Building the Kantorovich potential of five electrons on 11 sites of a simple cubic lattice

A finite lattice model has five electrons, at most one per site. The sites are A (1,0,0), B (2,0,0), C (0,1,0), D (1,1,0), E (2,1,0), F (1,0,1), G (2,0,1), H (0,1,1), J (1,1,1), K (2,1,1), L (1,0,2). The Coulomb pair energy 60/r is rounded to w = 60, 42, 35, 30, 27, 24 at squared distances r² = 1, 2, 3, 4, 5, 6. The mean occupations are ρ = A 0.4, B 0.3, C 0.4, D 0.3, E 0.3, F 0.6, G 0.5, H 0.6, J 0.4, K 0.4, L 0.8. A plan is a mixture of configurations (lists of occupied sites) with these means, and V is the least mean repulsion of any plan. No quantum state with these occupations has less.

The pair energies are
   B  C  D  E  F  G  H  J  K  L
A 60 42 60 42 60 42 35 42 35 30
B    27 42 60 42 60 24 35 42 27
C       60 30 35 24 60 42 27 24
D          60 42 35 42 60 42 27
E             35 42 27 42 60 24
F                60 42 60 42 60
G                   27 42 60 42
H                      60 30 35
J                         60 42
K                            35

Given any potential u on the sites, call a configuration's repulsion minus its sum of u its net energy. If c is the lowest of the 462 net energies, averaging gives V ≥ c + Σ u_i ρ_i. Start from the Fermi–Amaldi potential, 4/5 of Σ_{j≠i} w_ij ρ_j, rounded: u = A 159, B 150, C 134, D 167, E 146, F 174, G 155, H 135, J 180, K 155, L 123. The lowest is BDFHK, with c = 390 − 150 − 167 − 174 − 135 − 155 = −391, so V ≥ −391 + 751.4 = 360.4.

If every lowest configuration has at most k electrons in a set S, but ρ(S) > k, raising u on S by δ gains δ(ρ(S) − k), until a fuller configuration ties. Each step scans many sets for an S with a large gain. It lists the configurations that are lowest, then one that ties with them soonest and its present net energy. A site written twice counts double, and is raised by 2δ.
1. S = FHJL has ρ = 2.4 but gets 2 from BDFHK. BCFJL has 3 there, at 394 − 150 − 134 − 174 − 180 − 123 = −367, so δ = 24. Now u = (159, 150, 134, 167, 146, 198, 155, 159, 204, 155, 147), c = −439, V ≥ 370.
2. S = AFGKL has ρ = 2.7 but gets 2 from BCFJL, BDFHK. BFHKL has 3 there, at 379 − 150 − 198 − 159 − 155 − 147 = −430, so δ = 9. Now u = (168, 150, 134, 167, 146, 207, 164, 159, 204, 164, 156), c = −457, V ≥ 376.3.
3. S = EG has ρ = 0.8 but gets none from BCFJL, BDFHK, BFHKL. ACGJL has 1 there, at 372 − 168 − 134 − 164 − 204 − 156 = −454, so δ = 3. Now u = (168, 150, 134, 167, 149, 207, 167, 159, 204, 164, 156), c = −457, V ≥ 378.7.
4. S = FG has ρ = 1.1 but gets at most 1 from ACGJL, AEHJL, AGHJL, BCFJL, BDFHK, BFHKL. CEFGJ has 2 there, at 412 − 134 − 149 − 207 − 167 − 204 = −449, so δ = 8. Now u = (168, 150, 134, 167, 149, 215, 175, 159, 204, 164, 156), c = −465, V ≥ 379.5.
5. S = DEL has ρ = 1.4 but gets 1 from ACGJL, AGHJL, BCFJL, BDFHK, BFHKL, CEFGJ, EFGHJ. BDFHL has 2 there, at 383 − 150 − 167 − 215 − 159 − 156 = −464, so δ = 1. Now u = (168, 150, 134, 168, 150, 215, 175, 159, 204, 164, 157), c = −466, V ≥ 379.9.
6. S = ACEHK has ρ = 2.1 but gets at most 2 from ACGJL, AGHJL, BCFJL, BDFHK, BDFHL, BFHKL, CEFGJ, CEFJL, CEGJL, DFHKL, EFGHJ. AEGHL has 3 there, at 346 − 168 − 150 − 175 − 159 − 157 = −463, so δ = 3. Now u = (171, 150, 137, 168, 153, 215, 175, 162, 204, 167, 157), c = −472, V ≥ 380.2.
7. S = ABBCDDEFFGGLL has ρ = 6.1 but gets at most 6 from ACGJL, AEGHL, AGHJL, BDFHK, BFHKL, CEFGJ, CEFJL, CEGJL, DFHKL, EFGHJ. BDFHL has 8 there, at 383 − 150 − 168 − 215 − 162 − 157 = −469, so δ = 3/2 = 1.5. Now u = (172.5, 153, 138.5, 171, 154.5, 218, 178, 162, 204, 167, 160), c = −481, V ≥ 380.35.

The lowest configurations can now be mixed into ρ, and such a plan attains the bound:
probability | configuration | repulsion | sum of u
0.25 | ACGJL | 42 + 42 + 42 + 30 + 24 + 42 + 24 + 42 + 42 + 42 = 372 | 853
0.15 | AEGHL | 42 + 42 + 35 + 30 + 42 + 27 + 24 + 27 + 42 + 35 = 346 | 827
0.15 | BFHKL | 42 + 24 + 42 + 27 + 42 + 42 + 60 + 30 + 35 + 35 = 379 | 860
0.15 | DFHKL | 42 + 42 + 42 + 27 + 42 + 42 + 60 + 30 + 35 + 35 = 397 | 878
0.1 | BDFHK | 42 + 42 + 24 + 42 + 42 + 42 + 42 + 42 + 42 + 30 = 390 | 871
0.1 | CEFGJ | 30 + 35 + 24 + 42 + 35 + 42 + 42 + 60 + 60 + 42 = 412 | 893
0.05 | BDFHL | 42 + 42 + 24 + 27 + 42 + 42 + 27 + 42 + 60 + 35 = 383 | 864
0.05 | CEFJL | 30 + 35 + 42 + 24 + 35 + 42 + 24 + 60 + 60 + 42 = 394 | 875
Hence V = 0.25·372 + 0.15·346 + 0.15·379 + 0.15·397 + 0.1·390 + 0.1·412 + 0.05·383 + 0.05·394 = 380.35, which is 89.36 below the mean field, Σ_{i<j} w_ij ρ_i ρ_j = 469.71. Relative to that 89.36, the gap was 22% initially, 4.5% after step 2, 0.95% after step 4 and 0.17% after step 6.

Since c doesn't depend on ρ, the same u is a tangent bound for every other density:
charge moved | tangent bound | exact | an optimal plan
0.1 from C to L | 380.35 + 0.1·21.5 = 382.5 | 382.7 | 0.2 ACGJL + 0.2 BFHKL + 0.2 DFHKL + 0.1 AEGHL + 0.1 AEGJL + 0.1 BDFHL + 0.1 CEFGJ
0.1 from E to H | 380.35 + 0.1·7.5 = 381.1 | 382.45 | 0.25 ACGJL + 0.15 BFHKL + 0.15 DFHKL + 0.1 AGHJL + 0.1 BDFHK + 0.1 CEFGH + 0.05 AEGHL + 0.05 BDFHL + 0.05 CEFJL
0.4 from A to F | 380.35 + 0.4·45.5 = 398.55 | 400.7 | 0.2 BFHKL + 0.2 CEFGJ + 0.2 DFHKL + 0.1 BCFJL + 0.1 CFGJL + 0.1 DFGHL + 0.1 EFGHL
0.4 from G to K | 380.35 − 0.4·11 = 375.95 | 381.9 | 0.2 ACJKL + 0.2 BDFHK + 0.1 AEHKL + 0.1 AFHKL + 0.1 BFHKL + 0.1 CEFJL + 0.1 CEGJL + 0.1 DFHKL